Density-matrix bounds for chlorocyclobutadiene (C₄H₃Cl) as the C4–Cl bond stretches, (8e, 8o)

The model geometry is planar Cs, with these bond lengths in Å: C1–C2 1.33; C1–C4 1.56; C2–C3 1.55; C3–C4 1.33; C4–Cl 1.69; C1–H1 1.07; C2–H2 1.07; C3–H3 1.07. Angles: C4–C1–C2 89°, Cl–C4–C1 132°, H1–C1–C2 138°, H2–C2–C1 136°, H3–C3–C2 135°. From there C4–Cl is set to r = 1.4, 1.69, 2, 2.5, 2.9, 3.4 and 4.2 Å, the pieces moving rigidly. At each point H is the Coulomb Hamiltonian of 8 electrons in the 8 natural orbitals of a ¹A′ CASSCF/6-31G solution, with 18 inner orbitals (15 a′, 3 a″) kept full. This finite model is defined by its integrals in double precision, and its lower bounds say nothing about the continuum.

Orbitals at 1.69 Å (Cs labels; main atomic weights):
1 (a′): σ(C3–C4); C4 2p 28%, C3 2s 23%, C3 2p 22%
2 (a′): σ(C4–Cl); Cl 3p 56%, C4 2p 27%
3 (a′): σ(C2–C3); C3 2p 46%, C2 2p 32%
4 (a″): π(C3–C4); C3 2p 49%, C4 2p 48%
5 (a″): π*(C3–C4); C3 2p 49%, C4 2p 47%
6 (a′): σ*(C4–Cl); C4 2s 32%, Cl 3p 29%, C4 2p 18%
7 (a′): σ*(C2–C3); C2 2p 34%, C3 2p 29%, C3 2s 16%
8 (a′): σ*(C3–C4); C4 2p 43%, C3 2s 21%, C3 2p 19%

E(r) is H's lowest singlet eigenvalue, in millihartree (mEh) from −612.447 hartree. The correlation energy will mean its depth below the restricted Hartree–Fock solution of H that is reached from Φ, the closed-shell determinant of these orbitals with most weight in that state. How do the lower bounds hold up along this path, and do MP2 or coupled cluster fall below them?

Energy bounds are rounded outwards (lower ones down, upper ones up), and MP2, CCSD and CCSD(T) energies towards E. The bounds' gaps, and the percentages that follow, come from the printed numbers.

⟨H⟩ is linear in the one- and two-electron density matrices (the moments), so its minimum under conditions that every state obeys is a lower bound, here certified in interval arithmetic. The minimizing moments are called the optimum. With annihilators a, occupations n = a†a and their total N, ⟨B†B⟩ ≥ 0 for any linear combination B of monomials aa (D), a†a† (Q) or a†a (G). For aaa (T1) or a†aa (T2), the three-electron terms cancel in ⟨B†B + BB†⟩ ≥ 0. The moments are spin-invariant, and obey the sum rules ⟨X(N − 8)⟩ = ⟨XS_z⟩ = 0 for X = 1 or a†a.

Full CI gives the trial state Ψ (¹A′), which is numerically exact, so the gaps below are the lower bounds' own slack.
r | natural occupations | weight of Φ | correlation energy | E ≤
1.4 Å | 1.99 1.98 1.97 1.91 0.09 0.03 0.02 0.01 | 0.93 | 99.5 | 10.229
1.69 Å | 1.98 1.97 1.97 1.90 0.10 0.03 0.03 0.02 | 0.92 | 110 | −110.901
2 Å | 1.98 1.97 1.94 1.89 0.10 0.06 0.02 0.02 | 0.90 | 123 | −107.059
2.5 Å | 1.98 1.97 1.89 1.81 0.20 0.11 0.02 0.02 | 0.83 | 147 | −55.516
2.9 Å | 1.98 1.97 1.88 1.60 0.40 0.12 0.02 0.02 | 0.73 | 176 | −26.015
3.4 Å | 1.98 1.97 1.87 1.32 0.68 0.13 0.02 0.02 | 0.60 | 219 | −10.440
4.2 Å | 1.98 1.97 1.87 1.09 0.91 0.13 0.03 0.02 | 0.49 | 267 | −5.416

Lower bounds, with each gap as a share of the correlation energy:
r | DQ | DQG | DQG+T1 | DQG+T1+T2
1.4 Å | −386 (398%) | 0.44 (9.8%) | 7.76 (2.5%) | 9.950 (0.28%)
1.69 Å | −747 (578%) | −122.84 (11%) | −114.19 (3.0%) | −111.285 (0.35%)
2 Å | −895 (641%) | −121.24 (12%) | −111.37 (3.5%) | −107.608 (0.45%)
2.5 Å | −917 (586%) | −72.20 (11%) | −61.02 (3.7%) | −56.318 (0.55%)
2.9 Å | −893 (493%) | −43.58 (10%) | −31.72 (3.2%) | −26.905 (0.51%)
3.4 Å | −862 (389%) | −27.71 (7.9%) | −15.69 (2.4%) | −11.295 (0.39%)
4.2 Å | −832 (310%) | −22.08 (6.2%) | −10.17 (1.8%) | −6.206 (0.30%)
mean seconds | 0.1 | 0.2 | 0.5 | 4.0

Next is the DQG optimum, uncertified. An eigenvalue is the least value of a condition's mean square over B with coefficients of norm 1 (– if above −10⁻⁵).
r | DQG gap | largest difference from Ψ's occupations | T1 eigenvalue | T2 eigenvalue | gap closed by T1
1.4 Å | 9.789 | 0.011 | −0.0044 | −0.0074 | 75%
1.69 Å | 11.939 | 0.013 | −0.0066 | −0.010 | 72%
2 Å | 14.181 | 0.018 | −0.0098 | −0.014 | 70%
2.5 Å | 16.684 | 0.030 | −0.014 | −0.022 | 67%
2.9 Å | 17.565 | 0.035 | −0.020 | −0.030 | 68%
3.4 Å | 17.27 | 0.033 | −0.022 | −0.033 | 70%
4.2 Å | 16.664 | 0.029 | −0.021 | −0.030 | 71%

At 1.69 Å, Ψ has the leading weights |22220000⟩ 0.917, |22202000⟩ 0.039, |22020020⟩ 0.0067 (digits are occupations of that point's natural orbitals, in order). The DQG optimum violates T1, for example on orbitals 2 [σ(C4–Cl)], 3 [σ(C2–C3)], 4 [π(C3–C4)], 5 [π*(C3–C4)], 6 [σ*(C4–Cl)] and 7 [σ*(C2–C3)]. Take B₁ = a₇↑a₆↑a₄↑, B₂ = a₇↑a₅↑a₂↑ and B₃ = a₇↑a₅↑a₃↑ (braces are anticommutators).
rounded mean of | Ψ | DQG
{B₁†, B₁} = n₄↑n₆↑n₇↑ + (1−n₄↑)(1−n₆↑)(1−n₇↑) = 1 − n₄↑ − n₆↑ − n₇↑ + n₄↑n₆↑ + n₄↑n₇↑ + n₆↑n₇↑ | 0.0459 | 0.0513
{B₂†, B₂} = n₂↑n₅↑n₇↑ + (1−n₂↑)(1−n₅↑)(1−n₇↑) | 0.0110 | 0.0068
{B₃†, B₃} = n₃↑n₅↑n₇↑ + (1−n₃↑)(1−n₅↑)(1−n₇↑) | 0.0032 | 0.0025
{B₁†, B₂} = [n₇↑ + (1−n₇↑)]a†₄↑a†₆↑a₅↑a₂↑ = a†₄↑a†₆↑a₅↑a₂↑ | −0.0084 | −0.0110
{B₁†, B₃} = [n₇↑ + (1−n₇↑)]a†₄↑a†₆↑a₅↑a₃↑ = a†₄↑a†₆↑a₅↑a₃↑ | 0.0070 | 0.0107
{B₂†, B₃} = [n₅↑n₇↑ − (1−n₅↑)(1−n₇↑)]a†₂↑a₃↑ = −(1 − n₅↑ − n₇↑)a†₂↑a₃↑ | 0.0016 | 0.0019
For B = B₁ + 2B₂ − 3B₃, the last column gives ⟨B†B + BB†⟩ = 0.0513 + 4×0.0068 + 9×0.0025 − 4×0.0110 − 6×0.0107 − 12×0.0019 = −0.0300, against 0.0239 in Ψ. Alone, this 3×3 block gives E ≥ −122.75, closing 0.8% of the gap.

That optimum also violates T2, for example on orbitals 2 [σ(C4–Cl)], 4 [π(C3–C4)], 5 [π*(C3–C4)] and 6 [σ*(C4–Cl)]. Take B₁ = a†₂↓a₆↓a₄↑ and B₂ = a†₂↓a₅↓a₂↑.
rounded mean of | Ψ | DQG
{B₁†, B₁} = (1−n₂↓)n₄↑n₆↓ + n₂↓(1−n₄↑)(1−n₆↓) = n₂↓ − n₂↓n₄↑ − n₂↓n₆↓ + n₄↑n₆↓ | 0.0529 | 0.0542
{B₂†, B₂} = n₂↑(1−n₂↓)n₅↓ + (1−n₂↑)n₂↓(1−n₅↓) | 0.0028 | 0.0012
{B₁†, B₂} = [(1−n₂↓) + n₂↓]a†₄↑a†₆↓a₅↓a₂↑ = a†₄↑a†₆↓a₅↓a₂↑ | −0.0070 | −0.0116
In the last column the cross term's size exceeds the Cauchy–Schwarz limit √(0.0542×0.0012) = 0.0081. For B = B₁ + 4B₂, ⟨B†B + BB†⟩ = 0.0542 + 16×0.0012 − 8×0.0116 = −0.0194, against 0.0417 in Ψ. Alone, this 2×2 block gives E ≥ −122.81, closing 0.3% of the gap.

At 2.9 Å, where the DQG gap is largest in mEh, Ψ has the leading weights |22220000⟩ 0.734, |22202000⟩ 0.175, |22020200⟩ 0.034. The DQG optimum violates T2, for example on orbitals 3 [π(C3–C4)], 4 [σ(C4–Cl)], 5 [σ*(C4–Cl)] and 6 [π*(C3–C4)]. Take B₁ = a†₃↓a₆↑a₄↑ and B₂ = a†₄↓a₅↑a₄↑.
rounded mean of | Ψ | DQG
{B₁†, B₁} = (1−n₃↓)n₄↑n₆↑ + n₃↓(1−n₄↑)(1−n₆↑) = n₃↓ − n₃↓n₄↑ − n₃↓n₆↑ + n₄↑n₆↑ | 0.215 | 0.210
{B₂†, B₂} = n₄↑(1−n₄↓)n₅↑ + (1−n₄↑)n₄↓(1−n₅↑) | 0.010 | 0.005
{B₁†, B₂} = −[n₄↑ + (1−n₄↑)]a†₄↓a†₆↑a₅↑a₃↓ = −a†₄↓a†₆↑a₅↑a₃↓ | 0.041 | 0.057
In the last column the cross term's size exceeds the Cauchy–Schwarz limit √(0.210×0.005) = 0.032. For B = B₁ − 3B₂, ⟨B†B + BB†⟩ = 0.210 + 9×0.005 − 6×0.057 = −0.087, against 0.059 in Ψ. Alone, this 2×2 block gives E ≥ −42.76, closing 4.7% of the gap.

That optimum also violates T1, for example on orbitals 3 [π(C3–C4)], 4 [σ(C4–Cl)], 5 [σ*(C4–Cl)] and 6 [π*(C3–C4)]. Take B₁ = a₅↑a₃↓a₃↑ and B₂ = a₆↑a₄↓a₃↑.
rounded mean of | Ψ | DQG
{B₁†, B₁} = n₃↑n₃↓n₅↑ + (1−n₃↑)(1−n₃↓)(1−n₅↑) = 1 − n₃↑ − n₃↓ − n₅↑ + n₃↑n₃↓ + n₃↑n₅↑ + n₃↓n₅↑ | 0.214 | 0.210
{B₂†, B₂} = n₃↑n₄↓n₆↑ + (1−n₃↑)(1−n₄↓)(1−n₆↑) | 0.011 | 0.008
{B₁†, B₂} = [n₃↑ + (1−n₃↑)]a†₃↓a†₅↑a₆↑a₄↓ = a†₃↓a†₅↑a₆↑a₄↓ | −0.041 | −0.057
In the last column the cross term's size exceeds the Cauchy–Schwarz limit √(0.210×0.008) = 0.041. For B = B₁ + 3B₂, ⟨B†B + BB†⟩ = 0.210 + 9×0.008 − 6×0.057 = −0.060, against 0.067 in Ψ. Alone, this 2×2 block gives E ≥ −43.31, closing 1.5% of the gap.

At 4.2 Å, Ψ has the leading weights |22220000⟩ 0.492, |22202000⟩ 0.409, |22020200⟩ 0.024. The DQG optimum violates T1, for example on orbitals 3 [π(C3–C4)], 4 [σ(C4–Cl)], 5 [σ*(C4–Cl)] and 6 [π*(C3–C4)]. Take B₁ = a₅↓a₅↑a₃↑ and B₂ = a₆↓a₅↑a₄↑.
rounded mean of | Ψ | DQG
{B₁†, B₁} = n₃↑n₅↑n₅↓ + (1−n₃↑)(1−n₅↑)(1−n₅↓) = 1 − n₃↑ − n₅↑ − n₅↓ + n₃↑n₅↑ + n₃↑n₅↓ + n₅↑n₅↓ | 0.447 | 0.448
{B₂†, B₂} = n₄↑n₅↑n₆↓ + (1−n₄↑)(1−n₅↑)(1−n₆↓) | 0.017 | 0.008
{B₁†, B₂} = [n₅↑ + (1−n₅↑)]a†₃↑a†₅↓a₆↓a₄↑ = a†₃↑a†₅↓a₆↓a₄↑ | −0.069 | −0.084
In the last column the cross term's size exceeds the Cauchy–Schwarz limit √(0.448×0.008) = 0.060. For B = B₁ + 4B₂, ⟨B†B + BB†⟩ = 0.448 + 16×0.008 − 8×0.084 = −0.096, against 0.167 in Ψ. Alone, this 2×2 block, the better of two tried, gives E ≥ −21.79, closing 1.7% of the gap.

MP2, CCSD (iterated from the CISD amplitudes) and CCSD(T) are floating-point values for the same H, on the restricted Hartree–Fock solution that Φ relaxes to. A value below a lower bound is marked with the first rung that shows it. A ? means that the printed bounds do not decide. Unmarked values lie above E.
r | HOMO–LUMO gap (hartree) | MP2 | CCSD | CCSD(T)
1.4 Å | 0.62 | 32.1 | 10.80 | 10.60
1.69 Å | 0.61 | −85.9 | −110.15 | −110.46
2 Å | 0.57 | −77.5 | −106.01 | −106.56
2.5 Å | 0.43 | −14.0 | −53.72 | −55.17
2.9 Å | 0.33 | 30.6 | −23.6 | −26.79 ?
3.4 Å | 0.24 | 64.0 | −7.7 | −15.3 < DQG+T1+T2
4.2 Å | 0.16 | 67.8 | −2.9 | −18.7 < DQG+T1
CCSD(T) is below this H's exact energy at 3.4 Å and 4.2 Å, at 4.2 Å by at least −6.206 − (−18.7) = 12.494 mEh (4.7% of the correlation energy).

One point's lower bound and another's upper bound enclose E(4.2 Å) − E(1.69 Å), which the trial energies put at 105.485.
conditions | at least | at most | width over that
DQG | −22.08 − (−110.901) = 88.821 | −5.416 − (−122.84) = 117.424 | 27%
DQG+T1 | −10.17 − (−110.901) = 100.731 | −5.416 − (−114.19) = 108.774 | 7.6%
DQG+T1+T2 | −6.206 − (−110.901) = 104.695 | −5.416 − (−111.285) = 105.869 | 1.1%
DQG+T1+T2 proves that 1.69 Å is the lowest of these points in this orbital space, whereas DQG+T1 cannot rule out 2 Å.